Three strictly correlated electrons in a dome-shaped dot with a power-law core

In the continuous plane, three electrons have a density ρ that is the sum of a part ∝ (1 + r²/4)⁻⁴, holding 0.5, and a part ∝ (1 − r²/36)³ for r < 6, holding 2.5. Pairs at distance d repel with w = 1/d. V is the least mean repulsion of any plan, a joint distribution of the 3 positions with density ρ.

Bounds on V and on integrals are rounded outwards (lower ones down, upper ones up), and percentages come from the printed numbers. The tangent's constant term is rounded down.

For a closed-form bound, project each position stereographically to a unit vector X in three dimensions, with r = 2.3 on the equator. Then 1/d = cc′/|X − X′| for c² = 4.6/(5.29 + r²). By its tangent in |X − X′|² near 1.7², 1/|X − X′| is at least 0.6787 + 0.2035 X·X′. The pair sums are squares of Σc and ΣcX less self-terms, and a mean square is at least the squared mean. With ∫ρc ≥ 2.047, ∫ρc² ≤ 1.466 and |∫ρcX| ≥ 0.46, this gives V ≥ ½[0.6787(2.047² − 1.466) + 0.2035(0.46² − 1.466)] ≥ 0.796.

Upper bounds. The mean number N(r) within r is 1, 2 at r = 1.57, 2.74. Cut ρ into 1200 thin annuli of equal weight, deal them into 400 equally likely configurations, optimize each one's angles and rotate it at random. Placing electrons at N(r) = t, 1 + t, 2 + t for 0 < t < 1 gives V ≤ 0.83027, the zigzag t, 2 − t, 2 + t gives 0.80338, and annealing the deal gives 0.79975 (1 s).

Lower bounds. Suppose w ≥ g = u(r) + u(r′) + Σ_{l≤L} K_l(r, r′) cos lθ at all radii and mutual angles θ, where each kernel K_l is positive semidefinite. Summed over all pairs and self-pairs, its term is a sum of squared multipole moments, which average at least those of ρ (zero for l > 0). So V ≥ 2∫ρu + ½∬ρρK₀ − ½Σ∫ρK_l(r, r). A semidefinite program finds g in 18 radial splines, and interval arithmetic checks it everywhere, lowering it slightly where needed. Gaps to the best plan are relative to its repulsion:
L | unknowns | V ≥ | gap | time | g at r = r′ = 2.1
0 | 171 | 0.72054 | 9.9% | 4 s | 0.238
1 | 342 | 0.79929 | 0.058% | 8 s | 0.321 + 0.093 cos θ
2 | 513 | no gain | 0.058% | 10 s | 0.321 + 0.093 cos θ
3 | 684 | no gain | 0.058% | 10 s | 0.322 + 0.093 cos θ
Terms of g under 0.0005 in size are left out.

So 0.79929 ≤ V ≤ 0.79975. What follows is uncertified.

The bound's derivative approximates the Kantorovich potential v = δV/δρ; a trap −v would balance the repulsion. The last three columns are averages over the best plan, for an electron at r and for the count within r:
r | N(r) | ρ | v − v(4.1) | r² × outward force | distance to nearest neighbour | count's variance
0.58 | 0.20 | 0.17 | 0.452 | 0.03 | 3.2 | 0.16
1.1 | 0.59 | 0.12 | 0.387 | 0.17 | 2.9 | 0.24
1.5 | 0.94 | 0.093 | 0.327 | 0.34 | 2.8 | 0.23
1.8 | 1.20 | 0.078 | 0.281 | 0.50 | 3.0 | 0.22
2.1 | 1.46 | 0.066 | 0.235 | 0.66 | 3.3 | 0.30
2.5 | 1.80 | 0.053 | 0.178 | 0.86 | 3.2 | 0.50
2.9 | 2.12 | 0.041 | 0.125 | 1.05 | 3.3 | 0.49
3.3 | 2.40 | 0.031 | 0.0784 | 1.21 | 3.4 | 0.29
4.1 | 2.79 | 0.014 | 0 | 1.45 | 4.5 | 0.16

How closely the rounded series for g follow w at r = r′ = 2.1:
θ | w | L = 1
15° | 1.824 | 0.411
30° | 0.920 | 0.402
45° | 0.622 | 0.387
60° | 0.476 | 0.368
75° | 0.391 | 0.345
90° | 0.337 | 0.321
105° | 0.300 | 0.297
120° | 0.275 | 0.275
150° | 0.246 | 0.240
180° | 0.238 | 0.228

Each program's dual is a relaxed pair distribution. In any plan 3 + 2⟨Σ_{i<j} cos lθ⟩ is a mean square, but these distributions need to keep it nonnegative only for l ≤ L:
l | L = 1 | plan
1 | 0.2 | 0.1
2 | 0.3 | 0.3
3 | 8 | 7
4 | 0.4 | 1.8
5 | 1.7 | 1.1
6 | 6 | 5

Some of the plan's configurations, as radii and angles from the outermost, with their repulsion before rounding:
3.2 at 0°, 3.1 at 138°, 0.40 at 252°: repulsion 0.765
3.6 at 0°, 2.4 at 124°, 0.73 at 261°: repulsion 0.787
2.6 at 0°, 2.6 at 119°, 0.99 at 240°: repulsion 0.842
4.7 at 0°, 1.6 at 108°, 1.2 at 261°: repulsion 0.755
4.3 at 0°, 1.5 at 106°, 1.4 at 255°: repulsion 0.779